Weighted Anderson clusters for the spin-2 Heisenberg J₁–J₃ chain

Each site n ∈ ℤ has a spin Sₙ of length 2 (ħ = 1), and

H = Σₙ [Sₙ·Sₙ₊₁ + Sₙ·Sₙ₊₃].

Bound the ground-state energy per site, e, by sharing each coupling among its copies in a finite cluster, equally and then optimally.

Gaps and percentage ranges come from the printed, rounded bounds, and the ranges are rounded outwards (lower ends down, upper ends up). A tiny safety margin can put a bound just below a level that is a round number.

If the translates of K add up to H, then e is at least K's lowest level. All bounds are verified and rounded outwards. On S₁…S₄, equal shares give

K = (1/3) (S₁·S₂ + S₂·S₃ + S₃·S₄) + S₁·S₄.

The lowest sectors of K begin at −10.1474 for total spin 0 (5 multiplets), −9.743 for 1 (12), −8.927 for 2 (16) and −7.685 for 3 (17). So e ≥ −10.148.

The lowest multiplet has ⟨S₁·S₂⟩ = −4.46, ⟨S₂·S₃⟩ = −5.38 and ⟨S₃·S₄⟩ = −4.46. To first order, moving part of a positive coupling to a copy with a higher mean raises the level. Optimizing and rounding gives

K = 0.5 S₁·S₂ + 0.5 S₃·S₄ + S₁·S₄.

The lowest sectors of K begin at −10.00000 for total spin 0, −9.788 for 1, −9.323 for 2 and −8.497 for 3. So e ≥ −10.00001. This cluster's −10 in the table below was confirmed in exact arithmetic.

Matrix-product states of bond dimension χ give e ≤ −8.340 (χ = 2), −8.554 (χ = 4), −8.668 (χ = 8), −8.705 (χ = 16), −8.716 (χ = 32) and −8.719 (χ = 48). The table has each cluster's lower bound with equal shares, that level's total spin, and the bound with optimized shares. A gap is the distance to −8.719 as a fraction of |e| ≈ 8.719.

cluster | states | equal shares | total spin | gap | optimized | gap | time
S₁…S₄ | 625 | −10.148 | 0 | 16% | −10 | 15% | 0.05 s
S₁…S₅ | 3125 | −9.440 | 2 | 8.3% | −9.436 | 8.2% | 0.08 s
S₁…S₆ | 15625 | −9.472 | 0 | 8.6% | −9.436 | 8.2% | 0.9 s

So −9.436 ≤ e ≤ −8.719. The lower bound comes from the row S₁…S₆, whose shares are listed below.

On S₁…S₆, the rounded shares below, listed from left to right, prove e ≥ −9.436. At the optimum, some state of the lowest level gives all copies of a term one mean. The means are uncertified.

term | copies' means at equal shares | new shares | common mean at the optimum | trial state
Sₙ·Sₙ₊₁ | −4.61, −4.37, −4.28, −4.37, −4.61 | 0.1, 0.27, 0.34, 0.23, 0.06 | −4.403 | −4.407
Sₙ·Sₙ₊₃ | −5.10, −4.87, −5.10 | 0.33, 0.33, 0.34 | −5.033 | −4.312

The classical energy is −8, so fluctuations deepen it by 8.9 to 18.0%. Linear spin-wave theory gives −8.7058, above [−9.436, −8.719].

With coupling J on Sₙ·Sₙ₊₃, the cluster S₁…S₄ has these rounded best shares. The upper bounds use χ ≤ 16.

J | equal-share bound | shares of Sₙ·Sₙ₊₁ | e ≥ | e ≤
0.25 | −6.254 | 0.31, 0.38, 0.31 | −6.251 | −5.631
0.5 | −7.512 | 0.375, 0.25, 0.375 | −7.5 | −6.611
1.5 | −12.874 | 0.6, −0.2, 0.6 | −12.503 | −10.883
2 | −15.656 | 0.6, −0.2, 0.6 | −15.078 | −13.107